Extinction rate of an epidemic with temporary immunity

Each site of an infinite chain is empty (0) or holds a particle (infected, I, or recovered and immune, R). Strings of adjacent sites change as follows:
I → R at rate 1
R → 0 at rate 2
I0 → II and 0I → II at rate 0.75 each
I → 0 at rate 1
I0 → 0I and 0I → I0 at rate 2 each
Bound the gap α above the empty state: the supremum of the rates at which the mean particle number decays exponentially from every finite start.

Bounds are rounded outwards (lower ones down, upper ones up). Percentages come from the printed bounds.

Let [w] count the occurrences of a pattern w, with * for any site, and let a prime denote the expected rate of change. Empty sites can be eliminated, as in [I0] = [I] − [II] − [IR]. Then
[I]′ = −0.5[I] − 1.5[II] − 0.75[IR] − 0.75[RI]
[R]′ = [I] − 2[R]
[II]′ = 1.5[I] − 9.5[II] − 0.75[IR] − 0.75[RI] + 5.5[I*I] − 1.5[III] + 2[IIR] − 5.5[IRI] + 2[RII]
[IR]′ = [II] − 6[IR] + 2.75[I*R] − 0.75[IIR] − 2.75[IRR] + 2[RIR]
[RI]′ = [II] − 6[RI] + 2.75[R*I] − 0.75[RII] + 2[RIR] − 2.75[RRI]

Lower bounds. These equations need not close. It is enough to find a combination F, at least a multiple of the particle number, with F′ ≤ −γF in every finite configuration; then α ≥ γ.
- F = 50[I] + [R] has F′ = −24[I] − 2[R] − 75[II] − 37.5[IR] − 37.5[RI]. On the configurations I, R, II, IR, RI, RR, −F′/F is 0.48, 2.00, 1.23, 1.25, 1.25, 2.00. In general −F′ − 0.48F = 1.52[R] + 75[II] + 37.5[IR] + 37.5[RI] ≥ 0, so α ≥ 0.48.
- F = 50[I] + [R] − 10[II] − 6[IR] − 6[RI] = 38[I] + [R] + 6[0I] + 6[I0] + 2[II] has F′ = −39[I] − 2[R] + 8[II] + 6[IR] + 6[RI] − 55[I*I] − 16.5[I*R] + 15[III] − 15.5[IIR] + 55[IRI] + 16.5[IRR] − 16.5[R*I] − 15.5[RII] − 24[RIR] + 16.5[RRI]. On the configurations I, R, II, IR, RI, RR, −F′/F is 0.78, 2.00, 0.78, 0.78, 0.78, 2.00. In general −F′ − 0.76F = 0.36[R] + 0.44[0R] + 1.6[II] + 0.44[R0] + 0.88[RR] + [0I0] + 55[I0I] + 16.5[I0R] + 39[III] + 31[IIR] + 16.5[R0I] + 31[RII] + 23[RIR] ≥ 0, so α ≥ 0.76.

Upper bounds. Ending the process once its particles span more than 2 sites only speeds the decay. The shapes I, R, II, IR, RI, RR then have the generator G = [[−3.5,1,1.5,0,0,0], [0,−2,0,0,0,0], [2,0,−9.5,1,1,0], [2,1,0,−6.75,0,1], [2,1,0,0,−6.75,1], [0,4,0,0,0,−4]]. The vector f = (8, 6, 4, 7, 7, 12) has −Gf = (16, 12, 8, 13.25, 13.25, 24) ≤ 2.00f, so α ≤ 2.00. Widths 1, 2, 3, 5, 7 with f optimized give 2.01, 2.00, 2.00, 1.50, 1.23 (the last in 2 s).

An F with F′ ≥ −γF likewise gives α ≤ γ. Linear programs over the patterns up to each length, verified in integers, give:
length | α ≥ | α ≤ | seconds
1 | 0.498 | 2.00 | 0.2
2 | 0.796 | 1.73 | 0.2
3 | 0.932 | 1.46 | 0.3
4 | 0.984 | 1.28 | 0.7
5 | 1.00 | 1.18 | 6

So 1.00 ≤ α ≤ 1.18, a width of 15% of the upper bound. Counts of single sites reach 42% of the upper bound.